Electron capture from Li²⁺ (n = 1) into Si¹³⁺ (n = 4)

An electron in ℝ³ has H = −½Δ − 14/r_A − 3/r_B in atomic units, with A and B fixed R apart. In ξ = (r_A+r_B)/R and η = (r_B−r_A)/R, the level 4fσ of SiLi¹⁶⁺ has axial angular momentum m = 0, no node in ξ and 3 nodes in η, and 5gσ has one more in η (the names are those of the united atom). How close do their energies E come for 5 ≤ R ≤ 8?

Bounds are rounded outwards (lower ones down, upper ones up). Percentages and the tables' bounds on the gap come from the printed numbers.

A's n = 4 parabolic state with n₁ = 0, n₂ = 3 has E ≈ −49/8 − 3/R − 27/(7R²) − 234/(49R³), and B's n = 1 state with n₂ = 0 has E ≈ −9/2 − 14/R. To order 1/R these uncertified curves meet at 11/(13/8) = 6.77, and with all their terms at 6.32. Their combinations have 3 + 0 = 3 or 4 nodes in η.

With E = −2p²/R², 2r_Ar_B(H−E) is the sum of X = −∂(ξ²−1)∂ + p²(ξ²−1) − 17Rξ on ξ > 1 and Y = −∂(1−η²)∂ + p²(1−η²) − 11Rη on |η| < 1. Both levels use X's lowest eigenvalue α, with Y's fourth or fifth β. Those never coincide, so 4fσ and 5gσ can't cross. As α + β grows with p and vanishes at a level, the level is above a trial energy exactly when α + β > 0 there. On Laguerre and Legendre series, X and Y are diagonal plus a sum of squares. Dropping the squares beyond a cut gives exact floors under α and β, and zeroing the coefficients beyond it gives ceilings.
At R = 6.31 and p = 11.5683, 4fσ has α ≤ −88.092 and β ≤ 88.091, so α + β ≤ −0.001, and 5gσ has α ≥ −88.0923 and β ≥ 88.0934, so α + β ≥ 0.0011. In Y, 133.8(1−η²) − 69.41η crests at η = −0.26 with the value 142.8, 54.7 above 4fσ's β ≈ 88.1, so the electron has to tunnel from B to A.

At 6.31, cuts at N Laguerre and L Legendre terms give:
N | L | 4fσ | 5gσ | apart by at least | time
2 | 14 | [−7.06, −6.72] | [−6.74, −6.64] | overlap | 10 ms
2 | 16 | [−6.756, −6.721] | [−6.737, −6.716] | overlap | 10 ms
2 | 18 | [−6.737, −6.721] | [−6.729, −6.721] | overlap | 10 ms
3 | 18 | [−6.7234, −6.7223] | [−6.7223, −6.7219] | overlap | 10 ms
3 | 20 | [−6.722475, −6.722447] | [−6.722052, −6.722024] | 0.000395 | 10 ms
4 | 23 | [−6.722451, −6.722450] | [−6.722027, −6.722026] | 0.000423 | 20 ms

From 5 to 8 the two trade places. The last column has each one's probability (uncertified) of being on B's side of the crest in Y's potential.
R | 4fσ | 5gσ | gap ≤ | on B
5 | [−7.31, −7.30] | [−6.94, −6.93] | 0.38 | >0.99, <0.01
6.305 | [−6.7241, −6.7240] | [−6.7228, −6.7227] | 0.0014 | 0.97, 0.03
6.309 | [−6.72273, −6.72272] | [−6.72223, −6.72222] | 0.00051 | 0.75, 0.25
6.31 | [−6.7224501, −6.7224500] | [−6.7220269, −6.7220268] | 0.000424 | 0.52, 0.48
6.312 | [−6.72208, −6.72207] | [−6.72146, −6.72145] | 0.00063 | 0.13, 0.87
6.315 | [−6.7217, −6.7216] | [−6.7205, −6.7204] | 0.0013 | 0.03, 0.97
8 | [−6.58, −6.57] | [−6.26, −6.25] | 0.33 | <0.01, >0.99

A table says nothing between its rows, but the product RE falls as R grows, by the virial theorem. So on a stretch [x, y] the gap is at least (y × 5gσ's floor at y − x × 4fσ's ceiling at x)/y. For instance,
on [7.67, 8], (7.67×6.59 − 8×6.26)/8 ≥ 0.0581;
on [7.4, 7.67], (7.4×6.61 − 7.67×6.33)/7.67 ≥ 0.0473;
on [7.19, 7.4], (7.19×6.63 − 7.4×6.4)/7.4 ≥ 0.0418;
on [6.31009, 6.31025], (6.31009×6.72242 − 6.31025×6.72197)/6.31025 ≥ 0.000279;
on [6.30993, 6.31009], (6.30993×6.72246 − 6.31009×6.72201)/6.31009 ≥ 0.000279;
on [6.30976, 6.30993], (6.30976×6.7225 − 6.30993×6.72205)/6.30993 ≥ 0.000268;
on [5.04, 5.3], (5.04×7.28 − 5.3×6.88)/5.3 ≥ 0.0428;
on [5, 5.04], (5×7.3 − 5.04×6.93)/5.04 ≥ 0.312.
82 stretches prove a gap of at least 0.000250, 126 stretches (1.6 s) prove 0.000390, and 204 stretches (3.0 s) prove 0.000415. So the least gap is in [0.000415, 0.000424], which fixes it to 2.2%; its top end is 0.0094% of Li²⁺'s n = 1 binding energy.

The slopes of the two series differ by 11/R² − 7.71/R³ − 14.3/R⁴ = 0.237 at R = 6.31. With that, Landau–Zener theory (no bound) gives even odds of capture in one passage at the radial speed π(0.000424)²/(2 ln 2 × 0.237) = 1.7×10⁻⁶.